Boundary terms in a cluster bound for the infinite-U Hubbard model on the anisotropic triangular lattice at n = 3/5

Spin-½ electrons move on an infinite two-dimensional lattice, and the operators c are projected so that no site is doubly occupied. The bond vectors, in the lattice basis, are of two types:
  α (sides): (1,0), (0,1), with t = 1
  β (one diagonal): (1,1), with t = 0.5
Each site has six bonds.

  H = −Σ_bonds t T_ij,

with T_ij = Σ_σ (c†_iσ c_jσ + h.c.) and n_i = n_i↑ + n_i↓. There are n = 3/5 electrons per site, and e is the ground-state energy per site.

Take the cluster 00 01 02 10 11 12 21 22, with sites numbered 1 to 8 in that order. Sites are named by position, so 10 is the site at (1,0). Which equalities between the means of equivalent operators raise its lower bound on e most, starting from equal weights?

Bounds are rounded outwards (lower ones down, upper ones up). Gaps and percentages come from the printed numbers.

Averaging a ground state over the lattice's symmetries keeps its energy and gives equivalent terms equal means. So if a cluster operator h has the same total coefficient, for each type of term, as one cell of H − μ Σ n_i, then e − 0.6μ = ⟨h⟩, which is at least the lowest level λ of h over all sectors of particle number and Sᶻ. Each bound has its own best μ, and a cluster's means refer to a mixture of the lowest states of h with the right density. The cluster has the bonds α 12 14 23 25 36 45 56 57 68 78, β 15 26 47 58. Equal weights give
  h = −0.2(T_12 + T_14 + T_23 + T_25 + T_36 + T_45 + T_56 + T_57 + T_68 + T_78) − 0.125(T_15 + T_26 + T_47 + T_58) − μ[0.125(n_1 + n_2 + n_3 + n_4 + n_5 + n_6 + n_7 + n_8)],
and e ≥ −1.2312 at μ ≈ 0.94. The largest sector has 560 states. Some of the means that should agree are (uncertified)
  T_12 0.495, T_14 0.602, T_23 0.552, T_25 0.398, T_45 0.498;
  T_15 0.378, T_26 0.477, T_47 0.472;
  n_1 0.614, n_2 0.583, n_3 0.675, n_4 0.599, n_5 0.533.

Upper bounds come from trial states. Uncorrelated sites, filled at random, have energy 0. A Fermi sea with one fixed spin direction on each site (a net spin of 0.30 per site) gives e ≤ −0.7792. Separate strips holding 5/6 of the bonds, in matrix-product states of bond dimension 120, give e ≤ −0.8767. A gap is the distance from a lower bound to −0.8767, relative to the energy 0.8767 gained over the uncorrelated sites.

If operators F and G are equivalent in the lattice, a multiple of F − G may be added to h, and the best one forces ⟨F⟩ = ⟨G⟩. Below, operators are averaged over the permutations generated by (1 8)(2 6)(4 7). We write S_i for the spin at i and S_ij = ½ c†_i σ c_j + h.c. (σ being the Pauli matrices). For the five types of operator whose means disagree most, among simple ones on up to three orbitals, imposing just the most violated relation gives
  T_14 − T_25, with mean 0.204: e ≥ −1.2147;
  n_2 T_36 − n_2 T_56, with mean 0.171: e ≥ −1.2197;
  S_5·S_26 − S_3·S_26, with mean 0.169: e ≥ −1.2171;
  T_13 − T_27, with mean 0.167: e ≥ −1.2250;
  n_3 T_26 − n_2 T_15, with mean 0.158: e ≥ −1.2228.
Each step below makes such trials and keeps the best, reoptimizing all coefficients. An arrow is a translation, and ~ another symmetry.
step | F | G | their sites | ⟨F⟩, ⟨G⟩ before | both after | lower bound | its rise as a share of the starting gap
1 | T_14 | T_25 | 00 10 → 01 11 | 0.602, 0.398 | 0.490 | −1.2147 | 4.7%
2 | n_1 T_47 | n_2 T_58 | 00 10 21 → 01 11 22 | 0.378, 0.218 | 0.238 | −1.2038 | 3.1%
3 | n_4 | n_5 | 10 → 11 | 0.689, 0.501 | 0.588 | −1.1880 | 4.5%
4 | n_3 T_12 | n_2 T_57 | 02 00 01 ~ 01 11 21 | 0.435, 0.292 | 0.327 | −1.1807 | 2.1%
5 | n_2 T_38 | n_1 T_27 | 01 02 22 → 00 01 21 | −0.007, −0.115 | −0.062 | −1.1772 | 1.0%
6 | S_1·S_25 | S_2·S_36 | 00 01 11 → 01 02 12 | −0.104, −0.222 | −0.133 | −1.1698 | 2.1%
7 | n_1 | n_5 | 00 → 11 | 0.676, 0.568 | 0.604 | −1.1637 | 1.7%
8 | n_5 T_24 | n_2 T_35 | 11 01 10 ~ 01 02 11 | 0.025, −0.059 | −0.026 | −1.1616 | 0.6%
9 | S_1·S_56 | S_4·S_78 | 00 11 12 → 10 21 22 | −0.017, −0.083 | −0.032 | −1.1588 | 0.8%
10 | T_23 | T_45 | 01 02 → 10 11 | 0.524, 0.459 | 0.486 | −1.1563 | 0.7%
11 | T_12 | T_14 | 00 01 ~ 00 10 | 0.534, 0.467 | 0.498 | −1.1540 | 0.6%
12 | n_3 T_25 | n_5 T_23 | 02 01 11 ~ 11 01 02 | 0.329, 0.293 | 0.303 | −1.1513 | 0.8%
13 | n_4 T_26 | n_3 T_15 | 10 01 12 ~ 02 00 11 | 0.246, 0.201 | 0.212 | −1.1502 | 0.3%
14 | S_2·S_45 | S_2·S_14 | 01 10 11 ~ 01 00 10 | −0.034, −0.071 | −0.039 | −1.1478 | 0.7%
15 | S_1·S_24 | S_5·S_24 | 00 01 10 ~ 11 01 10 | −0.083, −0.111 | −0.109 | −1.1466 | 0.3%

At step 3 the largest mismatch, 0.190 between n_4 n_7 and n_1 n_5, would have gained 0.0088, against 0.0158 for the one kept. Steps 2, 4, 5, 6, 8, 9, 12, 13, 14 and 15 bring in operators that h did not contain. Rounded to three decimals, the final certificate, at μ = 1.251, adds to h
  0.497(T_14 − T_25) + 0.11(n_1 T_47 − n_2 T_58) + 0.076(n_4 − n_5) + 0.075(n_3 T_12 − n_2 T_57) + 0.045(n_2 T_38 − n_1 T_27) + 0.171(S_1·S_25 − S_2·S_36) + 0.151(n_1 − n_5) + 0.06(n_5 T_24 − n_2 T_35) + 0.107(S_1·S_56 − S_4·S_78) + 0.26(T_23 − T_45) + 0.215(T_12 − T_14) + 0.189(n_3 T_25 − n_5 T_23) + 0.069(n_4 T_26 − n_3 T_15) + 0.155(S_2·S_45 − S_2·S_14) + 0.086(S_1·S_24 − S_5·S_24).
With 0, 1, 2, … electrons the lowest levels are about 0.00, −1.16, −1.68, −1.82, −1.897, −1.897, −1.892, −1.868, −1.25. The proved minimum gives e ≥ −1.8974 + 1.251 × 0.6 = −1.1468. A separate certificate, not shown, has less rounded coefficients, and its own minimum over all particle numbers gives −1.1466.

Optimizing the weights of H's terms imposes 10 relations and gives −1.1601. Whole families add to that:
family | more relations | lower bound | share of that gap closed
+ S_k·S_ij | 52 | −1.1306 | 10%
+ n_k S_i·S_j | 52 | −1.1383 | 7.7%
+ n_k T_ij | 52 | −1.1452 | 5.3%
+ S_i·S_j | 9 | −1.1480 | 4.3%
+ n_k n_i n_j | 17 | −1.1562 | 1.4%
+ T_ij | 3 | −1.1577 | 0.8%
+ n_i n_j | 9 | −1.1578 | 0.8%
+ the families on up to two orbitals together | 21 | −1.1454 | 5.2%
The single families' largest mismatches at the optimized weights are S_5·S_23 −0.035 against S_4·S_12 −0.101; n_4 S_1·S_5 −0.002 against n_5 S_2·S_6 −0.052; n_5 T_24 0.036 against n_2 T_35 −0.055; S_1·S_5 −0.068 against S_2·S_6 −0.136; n_3 n_4 n_5 0.169 against n_2 n_3 n_4 0.150; T_24 0.130 against T_35 0.042; n_3 n_5 0.357 against n_2 n_4 0.336.

The gap 0.2687 of the bound −1.1454 splits among the terms of H by the difference of their uncertified means:
term | coefficient per site | mean in the bound | in the best trial state | part of the gap
T_ij on α bonds | −2 | 0.485 | 0.376 | 0.218
T_ij on β bonds | −0.5 | 0.349 | 0.248 | 0.051

Result: −1.1306 ≤ e ≤ −0.8767, a gap of 29%. The lower bound comes from adding the family S_k·S_ij, by a separate certificate that is not shown. The best mean-field energy found, −0.7792, is too high by 0.0975 to 0.3514.